Relaxation rate of a birth–death process with saturable gain

A count n = 0, 1, 2, … rises by one at rate b(n) = (n + 1)/(n + 7) (saturable gain) and falls by one at rate d(n) = 0.25n + 4n/(n² + 4) (decay + substrate-inhibited removal). Bound the generator's gap Δ, with no cut-off on n.

Bounds are rounded outwards (lower ones down, upper ones up), and the constant B in Hardy's inequality is rounded up. Percentages come from the printed bounds.

For any observable f, the differences f(n+1) − f(n) decay under a tridiagonal matrix whose row n is −d(n), a(n) = b(n) + d(n+1), −b(n+1). Constants drop out, so its lowest level is Δ. A positive trial vector with successive ratios v(n) gives Chen's Barta-type bound Δ ≥ inf κ(n), κ = a(n) − d(n)/v(n−1) − b(n+1)v(n).
With v = 1, κ = (n⁶ + 17n⁵ + 55n⁴ − 49n³ − 644n² + 620n + 4224)/[4(n + 8)(n + 7)(n² + 2n + 5)(n² + 4)], and runs 33/35, 11/30, 83/780, 0.07238, 0.09420, 0.1219, …. Its least value is at n = 3, so Δ ≥ 0.0723.
With v = 2, κ = (n⁷ + 11n⁶ + 57n⁵ + 309n⁴ + 1066n³ + 708n² + 4504n + 6208)/[8(n + 8)(n + 7)(n² + 2n + 5)(n² + 4)], and runs 97/140, 67/120, 89/195, 0.454, 0.494, 0.553, …. Its least value is at n = 3, so Δ ≥ 0.454.

From π(n+1)/π(n) = b(n)/d(n+1), the equilibrium π runs 0.859, 0.117, 0.019, 0.0039, …, with median 0. Hardy's inequality gives Δ ≥ 1/(4B), where B is the largest product of a tail's probability and the resistance Σ1/(πb) between it and the median. From the unrounded π, the largest is 0.1413 × 8.152 for n ≥ 1. So Δ ≥ 1/(4 × 1.16) ≥ 0.215.

To force κ ≥ x, take p(n) = b(n+1)v(n) from the pivots p(n) = a(n) − x − b(n)d(n)/p(n−1). Long values of b, d and a are shown to five digits, but used unrounded:
n | b | d | a | p at x = 0.56, rounded down | at 0.58, up
0 | 1/7 | 0 | 167/140 | 0.632 | 0.613
1 | 0.25 | 1.05 | 1.75 | 0.774 | 0.742
2 | 1/3 | 1.5 | 313/156 | 0.8 | 0.753
3 | 0.4 | 87/52 | 2.2 | 0.803 | 0.732
4 | 5/11 | 1.8 | 2.3942 | 0.815 | 0.697
5 | 0.5 | 225/116 | 2.6 | 0.85 | 0.629
6 | 7/13 | 2.1 | 2.8168 | 0.926 | 0.44
7 | 4/7 | 483/212 | 362/119 | – | −0.496
As p(6) ≥ (3/2)b(7), continue with v = 3/2. Then κ(7 + j) − 0.56 ≥ (25j⁷ + 1407j⁶ + 32913j⁵ + 413125j⁴ + 2979710j³ + 12061628j² + 23845512j + 14338080)/[300(j + 14)(j + 15)(j² + 16j + 68)(j² + 14j + 53)] ≥ 0, so Δ ≥ 0.56. The pivot −0.496 shows that a finite block has a level at or below 0.58, so Δ ≤ 0.58.

The same two tests, with x optimized:
pivots kept | tail v | Δ ≥ | Δ ≤ | width over the best upper bound | seconds
2 | 19/10 | 0.455 | 0.889 | 76% | 0.3
4 | 19/10 | 0.496 | 0.678 | 32% | 0.3
6 | 14/9 | 0.5618 | 0.604 | 7.4% | 0.3
9 | 9/7 | 0.56907 | 0.5728 | 0.66% | 0.3
11 | 6/5 | 0.569297 | 0.56977 | 0.083% | 0.3
13 | 7/6 | 0.569307 | 0.569351 | 0.0077% | 0.3
15 | 9/8 | 0.569308 | 0.569312 | <0.001% | 0.3

So 0.569308 ≤ Δ ≤ 0.569312, a width of under 0.001% of the upper bound. Hardy reaches 38% of that bound, and v = 2 reaches 80%. The test function n has ⟨b⟩/Var n ≈ 0.160/0.221, about 1.27 times that bound (uncertified).